Landau levels with both Rashba and Dresselhaus coupling

An electron in the continuum plane has H = ½π² + (σ_xπ_y − σ_yπ_x) + 0.8(σ_xπ_x − σ_yπ_y) − 0.2σ_z, with π = p + (−y, x) for a field B = 2, Pauli matrices σ and ħ = m = e = 1. With n the Landau index, the parity (−1)ⁿσ_z is conserved. Enclose E, the third Landau level of parity −1.

Bounds, including intermediate ones, are rounded outwards (lower ones down, upper ones up). Relative gaps and percentages come from the printed numbers.

The state (n, σ_z) has energy 2(n + ½) − 0.2σ_z. The Rashba term joins (n, ↑) to (n + 1, ↓), with the squared element 2·2·1²(n + 1) = 4(n + 1). The Dresselhaus term joins (n, ↓) to (n + 1, ↑), with 2.56(n + 1). The sector is a chain with energies aᵢ and bonds bᵢ from i to i + 1:
i | n, spin | aᵢ | bᵢ²
0 | 0, ↓ | 1.2 | 2.56
1 | 1, ↑ | 2.8 | 8
2 | 2, ↓ | 5.2 | 7.68
3 | 3, ↑ | 6.8 | 16
4 | 4, ↓ | 9.2 | 12.8
5 | 5, ↑ | 10.8 | 24
6 | 6, ↓ | 13.2 | 17.92
7 | 7, ↑ | 14.8 | 32
8 | 8, ↓ | 17.2 | 23.04
9 | 9, ↑ | 18.8 | 40
10 | 10, ↓ | 21.2 | 28.16
11 | 11, ↑ | 22.8 | 48
12 | 12, ↓ | 25.2 | 33.28
13 | 13, ↑ | 26.8 | 56

Cutting the chain gives upper bounds. For lower bounds, Cauchy–Schwarz trades each bond b of the tail for shifts −w and −b²/w of its two sites. If the tail then stays above ε, there are at most as many levels below ε as negative pivots dᵢ = aᵢ − ε − bᵢ²/dᵢ₊₁.

Keep 6 sites, with w alternating between 3.1 and 2.1 from b₅ on. Site 6 becomes 13.2 − 2.1 − 24/3.1 ≥ 3.35, and site 7 becomes 14.8 − 3.1 − 17.92/2.1 ≥ 3.16. Every two sites these rise by 1.4 and 1.6. At ε = 3.13:
  d₅ = 7.67 − 3.1 ≈ 4.57
  d₄ = 6.07 − 12.8/4.57 ≈ 3.26912
  d₃ = 3.67 − 16/3.26912 ≈ −1.2243
  d₂ = 2.07 + 7.68/1.2243 ≈ 8.343
  d₁ = −0.33 − 8/8.343 ≈ −1.289
  d₀ = −1.93 + 2.56/1.289 ≈ 0.056
With two negative pivots, E ≥ 3.13. The plain cut at ε = 3.43 has
  d₅ = 7.37
  d₄ = 5.77 − 12.8/7.37 ≈ 4.03323
  d₃ = 3.37 − 16/4.03323 ≈ −0.59704
  d₂ = 1.77 + 7.68/0.59704 ≈ 14.633
  d₁ = −0.63 − 8/14.633 ≈ −1.1767
  d₀ = −2.23 + 2.56/1.1767 ≈ −0.054
With three negative pivots, E ≤ 3.43.

Keep 12 sites, with w alternating between 2.4 and 1.6 from b₁₁ on. Site 12 becomes 25.2 − 1.6 − 48/2.4 ≥ 3.6000000, and site 13 becomes 26.8 − 2.4 − 33.28/1.6 ≥ 3.6000000. Every two sites these rise by 0.67 and 0.80. At ε = 3.1569818:
  d₁₁ = 19.6430182 − 2.4 ≈ 17.2430182
  d₁₀ = 18.0430182 − 28.16/17.2430182 ≈ 16.409893438
  d₉ = 15.6430182 − 40/16.409893438 ≈ 13.205464285
  d₈ = 14.0430182 − 23.04/13.205464285 ≈ 12.298285906
  d₇ = 11.6430182 − 32/12.298285906 ≈ 9.041029578
  d₆ = 10.0430182 − 17.92/9.041029578 ≈ 8.060943056
  d₅ = 7.6430182 − 24/8.060943056 ≈ 4.665699066
  d₄ = 6.0430182 − 12.8/4.665699066 ≈ 3.299592227
  d₃ = 3.6430182 − 16/3.299592227 ≈ −1.206065838
  d₂ = 2.0430182 + 7.68/1.206065838 ≈ 8.41082977
  d₁ = −0.3569818 − 8/8.41082977 ≈ −1.308136468
  d₀ = −1.9569818 + 2.56/1.308136468 ≈ 0.00000057
With two negative pivots, E ≥ 3.1569818. The plain cut at ε = 3.1569904 has
  d₁₁ = 19.6430096
  d₁₀ = 18.0430096 − 28.16/19.6430096 ≈ 16.609420727
  d₉ = 15.6430096 − 40/16.609420727 ≈ 13.234737773
  d₈ = 14.0430096 − 23.04/13.234737773 ≈ 12.3021364225
  d₇ = 11.6430096 − 32/12.3021364225 ≈ 9.0418353892
  d₆ = 10.0430096 − 17.92/9.0418353892 ≈ 8.0611110995
  d₅ = 7.6430096 − 24/8.0611110995 ≈ 4.6657525316
  d₄ = 6.0430096 − 12.8/4.6657525316 ≈ 3.29961506433
  d₃ = 3.6430096 − 16/3.29961506433 ≈ −1.2060408765
  d₂ = 2.0430096 + 7.68/1.2060408765 ≈ 8.410952967
  d₁ = −0.3569904 − 8/8.410952967 ≈ −1.3081311365
  d₀ = −1.9569904 + 2.56/1.3081311365 ≈ −0.000000058
With three negative pivots, E ≤ 3.1569904.

In exact arithmetic, with gaps relative to the cyclotron energy 2:
sites | first w | lower | upper | relative gap | seconds
3 | 3.2 | 1.0 | 7.3 | 3.2 | 0.03
4 | 4.3 | 2.3 | 5.2 | 1.5 | 0.03
5 | 3 | 3.08 | 3.81 | 0.37 | 0.04
6 | 3.1 | 3.13 | 3.43 | 0.15 | 0.03
8 | 2.7 | 3.155 | 3.177 | 0.011 | 0.04
10 | 2.5 | 3.15696 | 3.15757 | 3.1e-4 | 0.04
12 | 2.4 | 3.1569818 | 3.1569904 | 4.3e-6 | 0.04
15 | 1.6 | 3.1569821255 | 3.1569821304 | 2.5e-9 | 0.04

The eigenstate's weights on sites 0 to 11 are about 0.16650, 0.24909, 0.02817, 0.14873, 0.21857, 0.12852, 0.04747, 0.01041, 0.00220, 2.9e-4, 4.3e-5 and 4.1e-6 (uncertified). They give ⟨σ_z⟩ ≈ 0.074. Second-order perturbation theory from site 2 gives 5.2 + 8/2.4 − 7.68/1.6 ≈ 3.733, which is above the best upper bound by 29% of 2.

The first three levels of each parity:
parity | level | lower | upper
+1 | 1 | −0.75037 | −0.75036
+1 | 2 | 1.26478 | 1.26479
+1 | 3 | 3.55249 | 3.55250
−1 | 1 | −0.53201 | −0.53200
−1 | 2 | 1.47972 | 1.47973
−1 | 3 | 3.15698 | 3.15699
The ground level has parity +1, and the first gap lies between 0.21835 and 0.21837, against 0.4 without spin–orbit coupling.